Bose–Hubbard model on the chain of linked triangles at filling 1/4

Each site of the infinite chain of linked triangles (each triangle has a base AA and a tip B, and a link joins each base to the next) holds any number of bosons, n = b†b. An A site (2/3 of all) has 1 tip bond, 1 base bond and 1 link bond, and a B site has 2 tip bonds.
H = −Σ_tip K_ij − ½ Σ_base K_ij − ½ Σ_link K_ij + Σ u_i, with K_ij = b_i†b_j + h.c. and u = (3/2)n(n − 1).
Bound e, the lowest energy per site at mean density ⟨n⟩ = 1/4.

Bounds and percentage ranges are rounded outwards (lower ends down, upper ends up). Gaps and other percentages come from the printed numbers.

Anderson's bound writes H as a sum of overlapping cluster Hamiltonians h, each at least its lowest level. A chemical potential handles the density: replacing u by v = u + 2n shifts e by 0.5. Each h conserves N = Σ n, so small N can be diagonalized (levels at or near the minimum are rounded down, to certified floors). For the tail of large N, h is bounded by a sum of one-site floors, since ±K_ij ≤ n_i + n_j.
A tip bond, from A to B, has h = −K₁₂ + ½v₁ + ½v₂. On |0, 2⟩, |1, 1⟩, |2, 0⟩ it is [7/2, −√2, 0; −√2, 2, −√2; 0, −√2, 7/2]. For N = 0…2 the lowest levels are 0, −0.00001, 0.614. For whole n the floor is 0.75n² − 0.75n ≥ 0 on A and 0.75n² − 0.75n ≥ 0 on B, so h ≥ 0 for all N.
A base bond has h = −½K₁₂ + ¼(v₁ + v₂). On |1, 1⟩, |2, 0⟩ (symmetrized) it is [1, −1; −1, 7/4]. For N = 0…2 the lowest levels are 0, −0.00001, 0.307. For whole n the floor is 0.375n² − 0.375n ≥ 0 on each end, so h ≥ 0 for all N.
A link bond has the same h as a base bond.
So e ≥ −0.5 + 2/3 × (−0.00001) + 1/3 × (−0.00001) + 1/3 × (−0.00001) ≥ −0.5001.

Trial states bound e from above. The best Gutzwiller product of one-site states that was found has probabilities P(0), P(1), … ≈ 0.761, 0.228, 0.011, <0.001, … with |⟨b⟩| = 0.49 on A, and 0.761, 0.228, 0.011, <0.001, … with |⟨b⟩| = 0.49 on B. From its unrounded amplitudes, on-site energy 0.03313 and hopping −0.47746 give e ≤ −0.4443. Products of clusters of 2 sites, holding 1/2 of the tip bonds and 1/2 of the link bonds, give −0.4485. Matrix-product states of bond dimension 2, 4, 8 and 12 give −0.4696, −0.4715, −0.4716 and −0.4717.

In the table, a cluster's bonds first have equal weights within a class, each with its share of its ends. Then each u, n and bond gets its own weight. The chemical potential is optimized for every entry. Sectors up to the listed N (lower for a row's smaller clusters) are certified one by one, on symmetric states, which hold the lowest level by Perron–Frobenius. A star is all the bonds at one site. A double star is a bond and every bond that touches it. A star's rim is the bonds among its tips. 'With all neighbours' adds every adjacent site, and all bonds among them. A ball of radius 2 has the sites within two steps of one, and their bonds. An asterisk means that the tail's floor is reached, so a higher N could do better. Gaps from the reweighted bounds to −0.4717 are relative to T = 0.482, the size of the hopping energy in the matrix-product state.
clusters | sites | N ≤ | states in the largest sector | e ≥ (equal) | e ≥ (reweighted) | gap | seconds
bonds | 2, 2, 2 | 24 | 25 | −0.5001 | −0.5001 | 5.9% | 0.2
triangles + link bonds | 3, 2 | 4 | 9 | −0.5001 | −0.5001 | 5.9% | 0.06
stars | 4, 3 | 5 | 56 | −0.5001 | −0.5001 | 5.9% | 0.1
stars with their rims | 4, 3 | 5 | 56 | −0.5001 | −0.5001 | 5.9% | 0.1
triangles with all neighbours | 5 | 6 | 110 | −0.4944 | −0.4868 | 3.1% | 0.1
double stars | 4, 5, 6 | 7 | 396 | −0.4918 | −0.4804 | 1.8% | 0.5
bonds with all neighbours | 4, 5, 6 | 7 | 396 | −0.4909 | −0.4793 | 1.6% | 0.5
balls of radius 2 | 7, 5 | 9 | 5005 | −0.4881 | −0.4787* | 1.5% | 3

For the balls of radius 2, leaving the weights of n, of u or of the bonds unoptimized gives −0.4856, −0.4819 or −0.4840. With all weights free, also making equivalent sites agree on every P(n) up to n = 4 adds nothing visible. Thus −0.4787 ≤ e ≤ −0.4717, and the Gutzwiller bound is too high by 5.6% to 7.2% of T.

With the hopping scaled by s, using reweighted balls of radius 2:
s | e ≥ | Gutzwiller e ≤ | its largest |⟨b⟩|
1/4 | −0.1173 | −0.1005 | 0.46
1/2 | −0.2365 | −0.2106 | 0.48
3/4 | −0.3571 (limited by the tail) | −0.3259 | 0.48
5/4 | −0.6010 (limited by the tail) | −0.5644 | 0.49
3/2 | −0.7238 (limited by the tail) | −0.6857 | 0.49
2 | −0.9705 | −0.9303 | 0.50
As e is concave in s, the true hopping energy at s = 1 is at least (−0.9705 + 0.4717)/1 = −0.4988 and at most (−0.4717 + 0.1173)/0.75 < −0.4725.